A one-dimensional cluster ABC with contact forces

The real line holds one particle A of mass 9, one particle B of mass 9 and one particle C of mass 4. H = Σpᵢ²/2mᵢ + Σgᵢⱼδ(xᵢ − xⱼ) over three pairs (ħ = 1), where g(AB) = −1, g(AC) = 0 and g(BC) = −3. Is ABC stable, and where is the bottom E of its spectrum?

Decimal bounds, including those on the margin of stability, are rounded outwards (lower ones down, upper ones up). Percentages come from the printed bounds.

A pair of reduced mass μ has the cusp exp(−κ|x|), with κ = −μg: κ(AB) = 1 × 9/2 = 9/2, κ(AC) = 0 × 36/13 = 0 and κ(BC) = 3 × 36/13 = 108/13. So AB is bound at −½ × 9/2 × 1 = −9/4 and BC is bound at −½ × 108/13 × 3 = −162/13.

Hall–Post: the internal kinetic energy is the sum of the pairs' relative ones with weights (mᵢ + mⱼ)/22, and each weight divides that pair's energy. That gives E ≥ −(9/4)/(9/11) − (162/13)/(13/22) = −16115/676 ≥ −23.8388.

Barta: E is at least the least Hψ/ψ of any positive ψ. The product ψ of the three cusps cancels every δ, and decays in each gap at the rate a = Σκ of the pairs spanning it. With vᵢ = −∂ᵢ ln ψ/mᵢ, the three orderings up to reflection have
ordering | a | v | Hψ/ψ = −Σ½mv² | probability
ABC | 9/2, 108/13 | −1/2, −11/26, 27/13 | −9/8 − 1089/1352 − 1458/169 = −549/52 | 1/2
ACB | 9/2, 333/26 | −1/2, −27/13, 37/26 | −9/8 − 1458/169 − 12321/1352 = −981/52 | 12/37
BAC | 333/26, 108/13 | −37/26, 1/2, 27/13 | −12321/1352 − 9/8 − 1458/169 = −981/52 | 13/74
The least value, in ACB and BAC, proves E ≥ −981/52 ≥ −18.8654. The probabilities go as 1/Πa, and averaging gives E ≤ −765/52 ≤ −14.7115.

The v need not be a gradient. Squaring ∂ᵢ + mᵢvᵢ proves E ≥ −max Σ½mv² whenever the separation speeds of two neighbours, before and after their exchange, add up to at least −2g: 2 for AB, 0 for AC and 6 for BC. The optimum rounds to this, with v reversed and negated in mirror images.
ordering | v | Σ½mv²
ABC | −0.66, −0.43, 2.48 | 15.09305
ACB | −0.48, −1.8, 1.29 | 15.00525
BAC | −1.29, 0.48, 1.8 | 15.00525
In ABC, for instance, AB has 0.23 + 1.77 = 2 with BAC and BC has 2.91 + 3.09 = 6 with ACB. Hence E ≥ −15.09305.

For an upper bound, let the rate in a gap depend freely on the two groups that it separates: a = 5.1 for A–BC, 12.2 for B–AC and 9 for C–AB.
ordering | probability | v | Σ½mv² | contacts Σga
ABC | 0.4639 | −17/30, −13/30, 2.25 | 12.42 | −5.1 − 27 = −32.1
ACB | 0.3422 | −17/30, −1.775, 61/45 | 16.02 | −36.6
BAC | 0.1939 | −61/45, 16/45, 2.25 | 18.96 | −12.2
The unrounded entries give E ≤ −14.8642, and sums of 3, 8 and 24 such functions give −14.8959, −14.9264 and −14.9308 (0.65 s).

Against E ≤ −14.9308, relative gaps are 60% for Hall–Post, 26% for Barta and 0.75% for the unrounded v, whose bound is −15.0421 (5 ms). Uncertified, the optimum's multipliers (and the trial state) give probability 0.422 (0.449) to ABC, 0.360 (0.346) to ACB and 0.218 (0.205) to BAC, while ⟨δ⟩ is 5.04 (4.82) for AB, 3.14 (3.37) for AC and 8.35 (8.35) for BC.

Thresholds are −162/13 for A + BC, −9/4 for C + AB and 0 for B + AC. So ABC is stable, by at least 2.4692 and at most 2.5806, against A + BC.